The transverse-field Ising model on a ring of 4 with a dangling site on each vertex, at Γ = 4

With Pauli matrices on 8 sites, H = C − Γ Σ Xᵢ and C = Σ J ZᵢZⱼ over 8 bonds:
J = 1 on 1–2, 1–4, 1–5, 2–3, 2–6, 3–4, 3–7, 4–8
Bound the lowest energy E₀.

Bounds are rounded outwards (lower ones down, upper ones up), and the values g(b) are rounded down before they are summed. Errors come from the printed bounds.

C is least, −8, in 2 configurations, such as {2,4,5,7} down. So −8 − 8×4 = −40 ≤ E₀ ≤ −32, the energy with every X = 1. Give each site half of its bonds' energy, of size at most ½Σ|J|. Xᵢ anticommutes with that, so E₀ ≥ −4×√(4² + 0.5²) − 4×√(4² + 1.5²) ≥ −33.213.

No off-diagonal element is positive, so E₀ ≥ min Hψ/ψ over configurations, for any ψ > 0 (Barta). Take ψ = r^(C/2) with r = 0.885. If flipping site i raises C by 2bᵢ, then Hψ/ψ = Σ g(bᵢ) with g(b) = −b/2 − 4×0.885ᵇ, which is at least −4.273 at b = 3, −4.04 at 1, −4.02 at −1, −4.271 at −3. The worst configuration at each value of C:
C | configurations | down spins of the worst | Hψ/ψ
−8 | 2 | {2,4,5,7} | 4g(3) + 4g(1) ≥ −33.252
−6 | 8 | {2,4,5} | 3g(3) + 4g(1) + g(−1) ≥ −32.999
−4 | 24 | {1,3} | 2g(3) + 4g(1) + 2g(−1) ≥ −32.746
−2 | 56 | {2,5,7} | g(3) + 5g(1) + g(−1) + g(−3) ≥ −32.764
0 | 76 | {2,5} | g(3) + 3g(1) + 3g(−1) + g(−3) ≥ −32.724
2 | 56 | {1} | g(3) + g(1) + 5g(−1) + g(−3) ≥ −32.684
4 | 24 | {5,6} | 2g(1) + 4g(−1) + 2g(−3) ≥ −32.702
6 | 8 | {5} | g(1) + 4g(−1) + 3g(−3) ≥ −32.933
8 | 2 | {} | 4g(−1) + 4g(−3) ≥ −33.164
So Barta's bound is E₀ ≥ −33.252.

The eigenvector certifies −32.50907 ≤ E₀ ≤ −32.50906. It has mean X ≈ 0.98, and weight ≈ 0.022 on the 2 minima of C. Optimized Barta and Rayleigh bounds, with sizes counted after symmetry, and errors from that upper end relative to the 0.50906 that it gains below −32:
  log ψ ∝ C (1 parameter): −33.220 (140%) and −32.5049 (0.82%)
  a weight per bond (2 parameters): −33.167 (129%) and −32.5049 (0.82%)
  + ZᵢZⱼ at distance 2 (4 parameters): −32.598 (17%) and −32.50897 (0.018%)
  + all ZᵢZⱼ (7 parameters): −32.539 (5.9%) and −32.50905 (<0.01%)
  + any function of each bᵢ (8 parameters): −32.5157 (1.3%) and −32.50906 (<0.01%)
Minimizing ⟨H⟩ subject only to ⟨O†O⟩ ≥ 0 needs no enumeration. It gives −32.5158 (1.3%; 23 moments) with O spanned by 1 and single Paulis, −32.5158 (1.3%; 34 moments) with bond ZZ too and −32.50911 (<0.01%; 123 moments, 0.1 s) with all bond strings.

The two simple lower bounds at other fields, each retuned:
Γ | anticommutation ≥ | r | Barta ≥ | E₀ ≤
0.25 | −8.32 | 0.42 | −8.50 | −8.16
1 | −11.69 | 0.663 | −11.82 | −10.53
3 | −25.59 | 0.851 | −25.61 | −24.68
10 | −80.50 | 0.9514 | −80.51 | −80.20